Temple and Schur bounds for Mn₄ as a cubane

Sites 1, 4 are Mn⁴⁺ (s = 3/2); sites 2, 3 are Mn³⁺ (s = 2). H = Σ J Sᵢ·Sⱼ over 6 bonds (model values, cm⁻¹):
J = 36 on 1–4
J = 30 on 1–2, 2–4, 3–4
J = 25 on 1–3
J = 10 on 2–3
Bound E(S), the lowest energy of total spin S, and find the ground state's spin.

Bounds are rounded outwards (lower ones down, upper ones up), and the squared elements w and the terms of Schur's sum are rounded up. Errors and differences come from the printed numbers.

With S(…) summing spins, H is H₀ = 36 S₁·S₄ + 10 S₂·S₃ + 30 S(1,4)·S(2,3) plus V = −5 S₁·S₃. If S(1,4) and S(2,3) have spins a and b, H₀ has Kambe's levels ε = 3 a(a+1) − 10 b(b+1) + 15 S(S+1) − 195. Also −5 S₁·S₃ ≥ −5×(3/2)×2 = −15.

By Weyl, a sector's nth level is at least its nth ε − 15; ρ is this bound for n = 2. Its first Kambe state has ⟨H⟩ = η ≥ E, where each bond of V adds J × projection factors × the dot product of the groups it joins. V's squared elements w to other states follow from 6j symbols, and only nonzero ones are listed. Temple gives E ≥ η − Σw/(ρ − η) if η < ρ. The Schur complement gives E ≥ L if L < ρ and Σ w/(ε − 15 − L) ≤ η − L.

S = 1, 10 multiplets: (a, b) = (3, 4) at ε = −329, (2, 3) at −267, (3, 3) at −249, (1, 2) at −219, …
  η = −329 − 5×(1/2)×(1/2)×(−15) = −310.25, and ρ = −282.
  To (2, 3) at −267: w = 5²×27/28 < 24.11
  To (3, 3) at −249: w = 5²×27/112 < 6.027
  Temple: E ≥ −310.25 − 30.137/28.25 ≥ −311.317.
  Schur: L = −311.204 works, as 24.11/29.204 + 6.027/47.204 ≤ 0.8256 + 0.1277 = 0.9533 ≤ 0.954.

S = 2, 13 multiplets: (a, b) = (2, 4) at ε = −287, (3, 4) at −269, (1, 3) at −219, (2, 3) at −207, …
  η = −287 − 5×(1/2)×(1/2)×(−10) = −274.5, and ρ = −284.
  To (3, 4) at −269: w = 5²×5/8 = 15.625
  To (1, 3) at −219: w = 5²×54/35 < 38.58
  To (2, 3) at −207: w = 5²×9/28 < 8.036
  To (3, 3) at −189: w = 5²×3/280 < 0.2679
  Temple fails, as η ≥ ρ.
  Schur: L = −285.538 works, as 15.625/1.538 + 38.58/51.538 + 8.036/63.538 + 0.2679/81.538 ≤ 10.1593 + 0.7486 + 0.1265 + 0.0033 = 11.0377 ≤ 11.038.

S = 0, 4 multiplets: (a, b) = (3, 3) at ε = −279, (2, 2) at −237, (1, 1) at −209, (0, 0) at −195.
  η = −279 − 5×(1/2)×(1/2)×(−12) = −264, and ρ = −252.
  To (2, 2) at −237: w = 5²×9/5 = 45
  Temple: E ≥ −264 − 45/12 ≥ −267.750.
  Schur: L = −267.001 works, as 45/15.001 ≤ 2.9999 ≤ 3.001.

Diagonalization certifies −310.80308 ≤ E(1) ≤ −310.80307. Errors from that upper end, relative to η − E ≈ −310.25 + 310.80307 = 0.55307, with Schur and Ritz keeping the lowest Kambe states exactly:
  Weyl: ≥ −344 (6002%)
  Temple: ≥ −311.317 (93%)
  1 state: ≥ −311.204 (72%), ≤ −310.25 (100%)
  2 states: ≥ −310.861 (10%), ≤ −310.698 (19%)
  3 states: ≥ −310.8050 (0.35%), ≤ −310.7935 (1.7%)
  5 states: ≥ −310.80312 (<0.01%), ≤ −310.80287 (0.036%)
With the true second level, about −258.84, in place of ρ, Temple's formula would give −310.25 − 30.137/51.41 ≈ −310.836, an error of 6.0%.

For other spins Weyl gives E(3) ≥ −224 from (1, 4), E(4) ≥ −110 from (0, 4), E(5) ≥ 46 from (1, 4), and no less for the rest. So S = 1 is lowest, by between −285.538 + 310.80307 = 25.26507 and −274.5 + 310.80308 = 36.30308 cm⁻¹.